How a potential on N polarizes the rest of HSN

HSN lies in the yz plane, with z pointing from S to N and H on the +y side. It has S–H = 1.44 Å, S–N = 1.51 Å and ∠HSN = 111°. Ĥ is the Coulomb Hamiltonian of 12 electrons (12 more are frozen) in 9 orbitals: 6a′² 7a′² 8a′² 9a′² 2a″² 10a′² of Hartree–Fock (RHF) in cc-pVDZ, and the 3 virtual combinations closest to the STO-3G space. Its rounded integrals define a finite-basis problem, not the continuum one. Energies are in Eh, with totals counted from E(RHF) = −452.445 Eh. The Fock levels are 6a′ −1.218 (53% on N), 7a′ −0.843 (55% on S), 8a′ −0.600 (44% on S), 9a′ −0.525 (64% on N), 2a″ −0.481 (75% on S), 10a′ −0.381 (65% on N), 3a″ 0.152 (75% on N), 11a′ 0.335 (48% on S) and 12a′ 0.525 (56% on S). Percentages are uncertified weights of orbitals on atoms and, below, of vectors in excitations i → a of the RHF determinant (only the largest are listed).

ψ is the lowest of 1316 ¹A′ states (in Cs), with energy E₀. Let O_b be the number of valence electrons on atom b, in Löwdin-orthogonalized projections of the valence STO-3G functions. Adding −εO_a to Ĥ, where a is N, changes ⟨O_b⟩ by εR_b to first order. Bound R_b, first when b is H. Bounds are rounded outwards. Widths are taken from the printed bounds; other table entries, intermediate steps and diagnostics use unrounded values.

As an exception, the self-response's ratio to the uncoupled one comes from the printed numbers. Its range is rounded outwards.

R_b = 2⟨f|K⁻¹|g⟩, where K = Ĥ − E₀, and f and g are the parts of O_aψ and O_bψ orthogonal to ψ. An untimed diagonalization, then verified, supplies ψ and the gap in K ⪰ Δ for each symmetry in which f has a part:
symmetry | states | lowest state | Δ | f consists of | ‖f‖ | ‖g‖ | ⟨f, g⟩
¹A′ | 1315 | 76% 10a′² → 3a″² | 0.256 | 31% 2a″ → 3a″ and 30% 6a′ → 12a′ | 0.817 | 0.6135 | −0.0539

For any x and y, with residuals r = f − Kx and s = g − Ky, J = ⟨f, y⟩ + ⟨x, s⟩ is off by ⟨r|K⁻¹|s⟩. As ‖2K⁻¹ − 1/Δ‖ ≤ 1/Δ, R_b lies in 2J + (⟨r, s⟩ ± ‖r‖‖s‖)/Δ (Barnsley–Robinson). With x = y = 0 this is (−0.05388 ± 0.8170×0.6135)/0.256 ≈ [−2.17, 1.75]. Taking x = f/ω, with f's mean excitation energy ω = 0.986, and y likewise, gives −0.2224 + (−0.006527 ± 0.3206×0.1704)/0.256 ≈ [−0.47, −0.03]. Later rows make J stationary in larger spaces: the span of O_cψ over all atoms c, or excitations of the determinant. Widths are relative to the uncertified R_b = −0.249.
x and y | dimension | ms | 2J | centre shift | ± | R_b | relative width | R_a
x = y = 0 | 0 | 5 | 0 | −0.21 | 1.958 | [−2.17, 1.75] | 1570% | [0.00, 5.22]
x ∝ f, y ∝ g | 1 | 8 | −0.222 | −0.025 | 0.213 | [−0.47, −0.03] | 177% | [1.35, 2.16]
span of all O_cψ | 2 | 8 | −0.222 | −0.058 | 0.207 | [−0.49, −0.07] | 169% | [1.36, 2.15]
singles | 11 | 16 | −0.18 | −0.199 | 1.1 | [−1.48, 0.73] | 888% | [1.19, 4.51]
up to doubles | 105 | 18 | −0.21 | −0.087 | 0.876 | [−1.18, 0.58] | 707% | [1.32, 3.83]
up to triples | 395 | 24 | −0.245 | −0.023 | 0.132 | [−0.41, −0.13] | 112% | [1.63, 2.09]
up to quadruples | 890 | 65 | −0.2481 | −0.0053 | 0.0375 | [−0.291, −0.215] | 31% | [1.66, 1.81]
up to quintuples | 1215 | 69 | −0.24943 | −0.0002 | 0.00191 | [−0.2516, −0.2477] | 1.6% | [1.6782, 1.6865]

The 2 vectors made from the correlated ψ give an interval 4.2 times narrower than the 105 excitations of the determinant.

For all atoms, beside the uncertified sum over uncoupled RHF orbitals:
b | bonds from N | ⟨f, g⟩ | uncoupled | x ∝ f, y ∝ g | span of all O_cψ | up to quintuples | first of all the trial spaces to fix the sign
N | 0 | 0.6674 | 2.211 | [1.35, 2.16] | [1.36, 2.15] | [1.6782, 1.6865] | x ∝ f, y ∝ g
S | 1 | −0.6136 | −2.000 | [−1.96, −1.07] | [−1.87, −1.08] | [−1.4371, −1.4283] | x ∝ f, y ∝ g
H | 2 | −0.0539 | −0.211 | [−0.47, −0.03] | [−0.49, −0.07] | [−0.2516, −0.2477] | x ∝ f, y ∝ g

Alternation of the sign with the number of bonds provably fails at H. By the best bounds on R_a, the self-response is 0.75 to 0.77 times the uncoupled one.